Handy–Bessis bounds for the well 0.25x⁸ + 0.5x⁶

A particle on the whole line has H = p² + V, with V = 0.25x⁸ + 0.5x⁶ and ħ = 2m = 1. Bound the lowest level, E₀.

Bounds, including derived ones, are rounded outwards (lower ones down, upper ones up). Widths come from the printed numbers.

The lowest state has no node, so μₜ = ∫xᵗψ dx are the moments of a positive measure. For a test function h, (H − E)h = R with
  R = −h″ + (0.25x⁸ + 0.5x⁶ − E)h.
At E = E₀, ∫Rψ dx = 0. Taking h = xᵗ for even t gives
  0.25μₜ₊₈ + 0.5μₜ₊₆ − Eμₜ − t(t − 1)μₜ₋₂ = 0
With μ₀ = 1, in terms of E, μ₂, μ₄ and μ₆,
  μ₈ = 4E − 2μ₆
  μ₁₀ = 8 − 8E + 4Eμ₂ + 4μ₆
  μ₁₂ = −16 + 16E + 48μ₂ − 8Eμ₂ + 4Eμ₄ − 8μ₆
  μ₁₄ = 32 − 32E − 96μ₂ + 16Eμ₂ + 120μ₄ − 8Eμ₄ + 16μ₆ + 4Eμ₆
  μ₁₆ = −64 + 64E + 16E² + 192μ₂ − 32Eμ₂ − 240μ₄ + 16Eμ₄ + 192μ₆ − 16Eμ₆

Their Hankel matrix must be positive. For instance,
  μ₄μ₈ − μ₆² = 4Eμ₄ − 2μ₄μ₆ − μ₆² ≥ 0
  μ₆μ₁₀ − μ₈² = −16E² + 8μ₆ + 8Eμ₆ + 4Eμ₂μ₆ ≥ 0
Where that fails, some h has R > 0, which the integral above forbids at E₀. At E = 0.8,
  h = x⁴ − 8x² + 17
  h″ = 12x² − 16
  R = 0.25x¹² − 1.5x¹⁰ + 0.25x⁸ + 8.5x⁶ − 0.8x⁴ − 5.6x² + 2.4
R is positive, with minimum 0.43 at x ≈ ±0.718. As h > 0 too, the local energy E + R/h exceeds E, and E₀ > 0.8 (Barta).
At E = 1.4,
  h = x⁶ − 16x⁴ + 85x² − 123
  h″ = 30x⁴ − 192x² + 170
  R = 0.25x¹⁴ − 3.5x¹² + 13.25x¹⁰ + 11.75x⁸ − 62.9x⁶ − 7.6x⁴ + 73x² + 2.2
R is positive, with minimum 2.2 at x = 0. Here h changes sign at x ≈ ±1.52. Kept only where h < 0, so that hR < 0, the test function is a trial state of energy below E, so E₀ < 1.4.
The table has the best bounds found as more moments are used, each with an exactly checked h. Diagonalization guides the search for E. The interval's width is relative to the first excitation energy, E₁ − E₀ ≈ 3.14.

moments up to | largest parity block | E₀ | width | seconds
x⁸ | 3 | ≥ −0.1 | — | 0.02
x¹⁰ | 3 | ≥ −0.1 | — | 0.03
x¹² | 4 | ≥ 0.90 | — | 0.03
x¹⁴ | 4 | [1.01, 1.35] | 0.11 | 0.03
x¹⁶ | 5 | [1.01, 1.147] | 0.044 | 0.03
x²⁰ | 6 | [1.1023, 1.138] | 0.011 | 0.04
x²⁴ | 7 | [1.1025, 1.1083] | 0.0018 | 0.04
x²⁸ | 8 | [1.10678, 1.10754] | 2.4×10⁻⁴ | 0.06
x³² | 9 | [1.106992, 1.107080] | 2.8×10⁻⁵ | 0.09
x⁴⁰ | 11 | [1.10704123, 1.1070435] | 7.2×10⁻⁷ | 0.2

Any positive factor may multiply both the measure and the test function, which changes the recursion. With moments up to x¹⁴, and factors scaled to the diagonalized state's size:

factor | E₀ | width
exp(−0.3x²) | [1.04, 1.44] | 0.13
exp(−0.8x²) | [0.88, 1.21] | 0.11
exp(−2x²) | [1.05, 1.49] | 0.14
exp(−0.2x⁴) | [0.85, 1.21] | 0.11
exp(−0.5x⁴) | ≤ 1.31 | —
exp(−1.3x⁴) | ≤ 1.8 | —

With the factor exp(−0.8x²),
  R = −h″ + 3.2xh′ + (0.25x⁸ + 0.5x⁶ − 2.56x² + 1.6 − E)h
  0.25μₜ₊₈ + 0.5μₜ₊₆ − 2.56μₜ₊₂ + [1.6(2t + 1) − E]μₜ − t(t − 1)μₜ₋₂ = 0
At E = 1.07,
  h = x⁸ − 4.7x⁶ − 2x⁴ + 13x² + 51.5
  h′ = 8x⁷ − 28.2x⁵ − 8x³ + 26x
  h″ = 56x⁶ − 141x⁴ − 24x² + 26
  R = 0.25x¹⁶ − 0.675x¹⁴ − 2.85x¹² − 0.31x¹⁰ + 57.537x⁸ − 117.861x⁶ + 81.06x⁴ − 17.75x² + 1.295
R is positive, with minimum 0.085 at x ≈ ±0.399. Also h > 0, so E₀ > 1.07.
At E = 1.15,
  h = x¹⁰ − 20x⁸ + 100x⁶ + 80x⁴ − 263x² − 1165
  h′ = 10x⁹ − 160x⁷ + 600x⁵ + 320x³ − 526x
  h″ = 90x⁸ − 1120x⁶ + 3000x⁴ + 960x² − 526
  R = 0.25x¹⁸ − 4.5x¹⁶ + 15x¹⁴ + 67.44x¹² + 57.9x¹⁰ − 1289.75x⁸ + 2297.7x⁶ − 1266.72x⁴ + 220.85x² + 1.75
R is positive, with minimum 1.8 at x = 0. Here h changes sign at x ≈ ±1.71, so E₀ < 1.15.

moments up to | E₀ with this factor | width | seconds
x⁸ | ≥ −0.3 | — | 0.02
x¹⁰ | [0.79, 2.2] | 0.45 | 0.03
x¹² | [0.79, 1.27] | 0.15 | 0.03
x¹⁴ | [0.88, 1.21] | 0.11 | 0.04
x¹⁶ | [1.083, 1.21] | 0.040 | 0.04
x²⁰ | [1.091, 1.1099] | 0.0060 | 0.05
x²⁴ | [1.10669, 1.1096] | 9.3×10⁻⁴ | 0.06
x²⁸ | [1.10669, 1.10710] | 1.3×10⁻⁴ | 0.08
x³² | [1.107031, 1.107088] | 1.8×10⁻⁵ | 0.1
x⁴⁰ | [1.10704123, 1.1070423] | 3.4×10⁻⁷ | 0.1

E₀ is concave in the coefficient of x⁸ in V, with slope ⟨x⁸⟩. The same method gives E₀ ≥ 1.0894898 at 0.21 and E₀ ≥ 1.1233883 at 0.29. The chords to E₀ ≤ 1.1070423 at 0.25 put ⟨x⁸⟩ in [0.408, 0.439], and diagonalization gives 0.423.

Perturbation theory about the oscillator 2.56x², whose lowest state is exp(−0.8x²), multiplies that state by 1 + h₁ + h₂ + …, with
  h₁ = (1261353x² − 1005000x⁴ − 428800x⁶ − 76800x⁸)/7864320
Its partial sums, of the terms as rounded, compare with the best bounds on E₀ as follows.

order | energy term | sum | (sum − nearer bound)/(E₁ − E₀)
0 and 1 | ≈ 1.279 | 1.279 | 0.055
2 | ≈ −1.506 | −0.227 | −0.42
3 | ≈ 33.805 | 33.578 | 10

Let E* be the lowest level for odd states. With test functions x exp(−0.8x²) h,
  R = −h″ + (3.2x − 2x⁻¹)h′ + (0.25x⁸ + 0.5x⁶ − 2.56x² + 4.8 − E)h
  0.25μₜ₊₈ + 0.5μₜ₊₆ − 2.56μₜ₊₂ + [1.6(2t + 3) − E]μₜ − t(t + 1)μₜ₋₂ = 0
  μ₈ = −19.2 + 4E + 10.24μ₂ − 2μ₆
  μ₁₀ = 62.4 − 8E − 65.28μ₂ + 4Eμ₂ + 10.24μ₄ + 4μ₆
  μ₁₂ = −124.8 + 16E + 210.56μ₂ − 8Eμ₂ − 90.88μ₄ + 4Eμ₄ + 2.24μ₆
At E = 4.16,
  h = x⁸ − 3.5x⁶ − 5x⁴ + 6x² + 62.4
  h′ = 8x⁷ − 21x⁵ − 20x³ + 12x
  h″ = 56x⁶ − 105x⁴ − 60x² + 12
  R = 0.25x¹⁶ − 0.375x¹⁴ − 3x¹² − 3.56x¹⁰ + 53.8x⁸ − 97.44x⁶ + 64.44x⁴ − 17.504x² + 3.936
R is positive, with minimum 0.47 at x ≈ ±1.03. Also h > 0, so E* > 4.16.
At E = 4.32,
  h = x¹⁰ − 11x⁸ + 30x⁶ + 20x⁴ − 28x² − 324
  h′ = 10x⁹ − 88x⁷ + 180x⁵ + 80x³ − 56x
  h″ = 90x⁸ − 616x⁶ + 900x⁴ + 240x² − 56
  R = 0.25x¹⁸ − 2.25x¹⁶ + 2x¹⁴ + 17.44x¹² + 63.64x¹⁰ − 568.68x⁸ + 1169.2x⁶ − 922.72x⁴ + 236.8x² + 12.48
R is positive, with minimum 2.5 at x ≈ ±0.883. Here h changes sign at x ≈ ±1.93, so E* < 4.32.
Moments up to x⁴⁰ put E* in [4.2431642, 4.2431665], and E* − E₀ in [3.13612190, 3.13612527].